The first electron miniband of a GaAs/AlGaAs superlattice with seven layers in 26.5 nm

At zero in-plane momentum, an electron's envelope u(z) has H = −(d/dz) p (d/dz) + V, with p = (38.1/m) meV nm² for a relative mass m. These model layers repeat without end:

layer | material | d (nm) | V (meV) | m
1 | Al0.2Ga0.8As | 2.5 | 165 | 0.084
2 | GaAs | 5 | 0 | 0.067
3 | Al0.2Ga0.8As | 2 | 165 | 0.084
4 | GaAs | 7 | 0 | 0.067
5 | Al0.1Ga0.9As | 2.5 | 85 | 0.075
6 | Al0.2Ga0.8As | 1.5 | 165 | 0.084
7 | GaAs | 6 | 0 | 0.067

Enclose miniband 1 for all Bloch vectors, in meV.

All bounds are rounded outwards (lower ones down, upper ones up). Widths, gaps and percentages come from the printed bounds.

A free (Neumann) cut lets u jump, so it can only lower the levels. A hard (Dirichlet) one forces u = 0, and can only raise them. Neither leaves any dependence on the Bloch vector. Cutting all seven interfaces leaves boxes with levels V + p(jπ/d)², from j = 0 if free and j = 1 if hard. Here p ≈ 453.6, 568.66, 453.6, 568.66, 508, 453.6, 568.66 and pπ²/d² ≈ 716, 224, 1119, 115, 802, 1990, 156. Rounded outwards, the free levels start 0, 0 and the hard ones 115, 156.

Cutting through the middles of layers 1, 3 and 6 leaves three wells.

between layers | lowest free levels ≥ | lowest hard levels ≤
1 and 3 | 41.7 | 102.0
3 and 6 | 30.0, 115.7 | 50.4, 194.5
6 and 1 | 32.2 | 83.8

Sorted, these put miniband 1 in [30.0, 50.4] and miniband 2 above 32.2, which doesn't separate them.

Each level is certified by a count. A layer's solution with end values u and w gives ⟨H − E⟩ = a(u² + w²) − 2buw, where q = √(|E − V|/p), a = pq cot qd and b = pq/sin qd (hyperbolic if E < V). Adding these forms gives an exact Schur complement, a cyclic matrix in which neighbouring interfaces couple by −b (the last by +b if u is antiperiodic). So the levels below E number Σ ⌊qd/π⌋, over layers with E > V, plus that matrix's negative pivots (Wittrick–Williams).

By Floquet theory the bottom of miniband 1 is the first periodic level. At E = 33.1, with p and q unrounded in the later columns:

layer | E − V | q | qd | a | b
1 | −131.9 | 0.5393 | 1.348 | 279.98 | 136.24
2 | 33.1 | 0.2413 | 1.206 | 52.34 | 146.84
3 | −131.9 | 0.5393 | 1.079 | 308.58 | 188.13
4 | 33.1 | 0.2413 | 1.689 | −16.27 | 138.16
5 | −51.9 | 0.3196 | 0.799 | 244.71 | 183.08
6 | −131.9 | 0.5393 | 0.809 | 365.62 | 271.76
7 | 33.1 | 0.2413 | 1.448 | 16.99 | 138.24

From the interface before layer 1, the diagonal is 296.97, 332.32, 360.92, 292.31, 228.44, 610.33, 382.61 and the corner entry −138.24. These rounded entries have pivots 297, 270, 281, 166, 114, 316, 2.4, of the same signs as the exact ones, so the count is 0 + 0 = 0 and the bottom is above 33.1.

The top of miniband 1 is the first antiperiodic level. At E = 35.6:

layer | E − V | q | qd | a | b
1 | −129.4 | 0.5341 | 1.335 | 278.291 | 136.945
2 | 35.6 | 0.2502 | 1.251 | 47.113 | 149.879
3 | −129.4 | 0.5341 | 1.068 | 307.130 | 188.776
4 | 35.6 | 0.2502 | 1.751 | −25.987 | 144.636
5 | −49.4 | 0.3118 | 0.780 | 242.790 | 183.988
6 | −129.4 | 0.5341 | 0.801 | 364.471 | 272.300
7 | 35.6 | 0.2502 | 1.501 | 9.912 | 142.627

From the interface before layer 1, the diagonal is 288.203, 325.404, 354.243, 281.143, 216.803, 607.261, 374.383 and the corner entry 142.627. These rounded entries have pivots 288, 260, 268, 148, 75.6, 159, −2.8, of the same signs as the exact ones, so the count is 0 + 1 = 1 and the top is below 35.6.

Bisecting on the same count gives the levels for each choice of cut:

cut at | bottom ≥ | top ≤ | excess over the last row's width | time
every interface | 0 | 115 | 4594% | –
every barrier | 30.0 | 50.4 | 733% | 0.3 s
middle of layer 1 only | 33.13 | 35.64 | 2.4% | 0.1 s on average
middle of layer 2 only | 32.28 | 37.18 | 100% | –
middle of layer 3 only | 30.6 | 41.7 | 353% | –
middle of layer 4 only | 32.5 | 45.8 | 443% | –
middle of layer 5 only | 26.8 | 42.3 | 533% | –
middle of layer 6 only | 33.07 | 37.40 | 77% | –
middle of layer 7 only | 32.98 | 35.93 | 20% | –
no cut | 33.13 | 35.58 | – | 0.1 s

The free cut in layer 3 loses about 2.5 at the bottom. Adding γu² just after it and subtracting γu² just before it changes nothing in the uncut crystal, but makes the bound 32.28 at γ = 36, 33.13 at γ = 72 and 21.90 at γ = 140 meV nm. These γ are chosen from the uncut crystal's edge state, as about half, once and twice its p(du/dz)/u ≈ 71.6 there.

With no cut, the bottom is also at most 33.14 and the top at least 35.57, so the width lies in [2.43, 2.45]. Miniband 2 starts in [45.78, 45.79], so the gap above lies in [10.20, 10.22].